Frustrating spins 3/2 on a bow tie

All 5 sites have spin s = 3/2. H = Σ J Sᵢ·Sⱼ over 6 bonds:
J = 1 on 1–2, 1–4, 1–5, 2–3
J = x on 1–3, 4–5
As x rises from 0, bound the first point x* at which the ground state's total spin changes.

Bounds are rounded outwards (lower ones down, upper ones up), and the intercepts and slopes of the states' lines are rounded up. Percentages come from the printed bounds.

Write H = A + xB. For x ≤ 0, Lieb–Mattis applies to the sublattices {1,3} and {2,4,5}, of spins 2×3/2 = 3 and 3×3/2 = 9/2, so S = 3/2. Let E be the lowest energy with S = 3/2, and F that of the other 7 sectors. Certified diagonalization (<0.1 s) gives, at x = 0:
S | multiplets | energy ≥ | slope ⟨B⟩ ≤
1/2 | 20 | −9.899 | 1.354
3/2 | 34 | −11.353 | 4.327
5/2 | 36 | −10.554 | 3.595
7/2 | 30 | −9.045 | 2.868
9/2 | 20 | −6.540 | 2.155
The 3 sectors left out have energy ≥ −2.452.

Split B into solvable pieces:
  S₁·S₃ ≥ −(3/2)×(3/2 + 1) = −3.75
  S₄·S₅ ≥ −(3/2)×(3/2 + 1) = −3.75
So B ≥ −3.75 − 3.75 = −7.5. By Weyl, F ≥ −10.554 − 7.5x while E's state at x = 0 gives E ≤ −11.352 + 4.327x, so x* ≥ 0.798/11.827 ≥ 0.0674.

E and F are concave, so they lie above their chords and below their states' lines ⟨A⟩ + x⟨B⟩. The spin holds while one of E's lines is under F's chords, and has changed once one of F's lines is under E's chords. A coarse scan first finds the spin changed at x = 0.5, so start there.
x = 0.5: E ≥ −9.238 with line −11.275 + 4.078x, and F ≥ −9.266 (S = 1/2) with line −9.828 + 1.127x.
  −11.275 + 4.078x minus F's chord is −0.721 at 0 and 0.03 at 0.5, so x* ≥ 0.5×0.721/0.751 ≥ 0.480.
  −9.828 + 1.127x minus E's chord is 1.525 at 0 and −0.0265 at 0.5, so x* ≤ 0.5×1.525/1.5515 ≤ 0.492.
x = 0.485: E ≥ −9.2987 with line −11.2831 + 4.0919x, and F ≥ −9.2822 (S = 1/2) with line −9.8349 + 1.1398x.
  [0, 0.485] is safe: at worst, at 0.485, −9.298 < −9.283.
  −11.2831 + 4.0919x minus F's chord is −0.0163285 at 0.485 and 0.02885 at 0.5, so x* ≥ 0.485 + 0.015×0.0163285/0.0451785 ≥ 0.4904.
  −9.8349 + 1.1398x minus E's chord is 0.016603 at 0.485 and −0.027 at 0.5, so x* ≤ 0.485 + 0.015×0.016603/0.043603 ≤ 0.4908.

So 0.4904 ≤ x* ≤ 0.4908. The width is 0.082% of the lower end, and Weyl's bound reached 14% of that end. To first order in x, S = 1/2 would cross at (−9.899 + 11.353)/(4.327 − 1.354) ≈ 0.489. Classical spins start to cant near 0.500. Further diagonalization finds a ground state with S = 1/2 at x = 0.492, 0.5, 1, 1.5 and 2; S = 3/2 at x = 3, 5 and 10.